A spin glass with unequal bonds on the square lattice, repeating every 16 sites

The infinite square lattice consists of the integer points (x, y), with metric R² = x² + y². Spins σ = ±1 have H = −Σ J σσ′, with bonds on the pairs at R² = 1. The couplings have periods (4,0) and (0,4). Counting x from 0 along each row, the rows y = 0 to 3 of a cell are abcd, efgh, ijkl, mnop. Two letters name a bond, which may cross into the next cell. Unless listed, J = 1.

Sample 1: J = −1 on bc, co; J = −2 on kl; J = 2 on dp, fg, ij, mp, op; J = −3 on gh; J = 3 on ae, bf, cg, il, im, ko, no.
Sample 2: J = −1 on am, cd, dh, dp, ef, gk, ij, im; J = −2 on ab, mp; J = 2 on gh, il, jk; J = −3 on ad, bc, mn, no, op; J = 3 on bf, ei, kl.
Sample 3: J = −1 on ad, cd, cg, co, ei, fg, ij, im, mn, mp, op; J = 2 on am, jk, ko, lp; J = −3 on gk; J = 3 on ae, eh, kl.
Sample 4: J = −1 on fg, gh, im; J = −2 on ef, jn; J = 2 on ad, am, il, jk, kl, mn, op; J = 3 on bf, cg, eh, ko, lp, mp.

Bound each sample's ground-state energy per cell, E₀, over all configurations of the infinite lattice.

Per cell, E = −S + 2W, where S is the sum of the strengths |J|, and W is that sum over the broken (positive) terms. A loop with a negative product of J is frustrated: it must break a bond. If such loops are weighted so that those through each term add to at most its strength, their total weight is at most W. Those tried here repeat no letter, and loops must close in the infinite lattice.

Sample 1 has S = 54. Its shortest candidates have 4 terms (bcgf, cdhg, cdpo, klpo), and the best weights give W ≥ 3. Breaking bc, cd, lp in every cell would pay for these, but gives bfgcon no break. Allowing up to 6 terms (14 candidates) gives 5.
The certificate puts weight 1 on bcgf, cdhg, klpo, bfgcon, ilkopm. So E₀ ≥ −54 + 2·5 = −44.
Setting σ = +1 only on d, h, l, p, and reversing all spins with each step of (4,0), breaks bc, cd, co, op, so W = 5 and E₀ = −44. The shortest loops proved 60% of W. A ground state can break terms with spare strength only at zero density, and here these are ab, ad, ae, am, bf, dp, ef, eh, ei, fj, gh, gk, hl, ij, il, im, jk, jn, ko, mn, mp, no.

Sample 2 has S = 53. Its shortest candidates have 4 terms (abnm, bcgf, cdpo, fgkj, ghlk, ijnm, jkon, klpo), and the best weights give W ≥ 6. Breaking am, cd, fg, hl, jn, lp in every cell would pay for these, but gives abnmpd no break. Allowing up to 6, 8 terms (24, 76 candidates) gives 6, 7.
The certificate puts weight 1 on bcgf, ijnm, klpo, abnmpd, abconm, ehgkli, bcdhlkjf. So E₀ ≥ −53 + 2·7 = −39.
Setting σ = +1 only on b, d, f, m, o breaks bn, co, fg, fj, gk, ij, ko, so W = 7 and E₀ = −39. The shortest loops proved 86% of W. Strength is spare on ad, ae, bf, ef, ei, gh, il, jk, mp, no, op.

Sample 3 has S = 44. Its shortest candidates have 4 terms (abnm, adhe, bcon, cdpo, ehli, ghlk, ijnm, klpo), and the best weights give W ≥ 5. Breaking ad, bc, hl, mn, op in every cell would pay for these, but gives aehdpm no break. Allowing up to 6 terms (26 candidates) gives 6.
The certificate puts weight 1 on bcon, ehli, ijnm, klpo, aehdpm, adcghe. So E₀ ≥ −44 + 2·6 = −32.
Setting σ = −1 only on d, g, m, and reversing all spins with each step of (0,4), breaks bn, dh, ei, gh, ij, op, so W = 6 and E₀ = −32. The shortest loops proved 83% of W. Strength is spare on ab, ae, am, bf, ef, fg, fj, gk, jk, kl, ko, lp.

Sample 4 has S = 53. Its shortest candidates have 4 terms (abfe, bcgf, cdhg, efji, fgkj, ghlk, ilpm, jkon), and the best weights give W ≥ 6. Breaking ab, bc, fj, gh, im, no in every cell would pay for these, but gives aefbnm no break. Allowing up to 6 terms (24 candidates) gives 7.
The certificate puts weight 1 on bcgf, ghlk, ilpm, jkon, aefbnm, abfehd, ijnmpl. So E₀ ≥ −53 + 2·7 = −39.
Setting σ = +1 on the whole cell breaks ef, fg, gh, im, jn, so W = 7 and E₀ = −39. The shortest loops proved 86% of W. Strength is spare on ad, am, cd, cg, co, dp, eh, ei, fj, jk, kl, ko, lp, mp, op.

All this took 0.2 s, with the cell's loops already listed.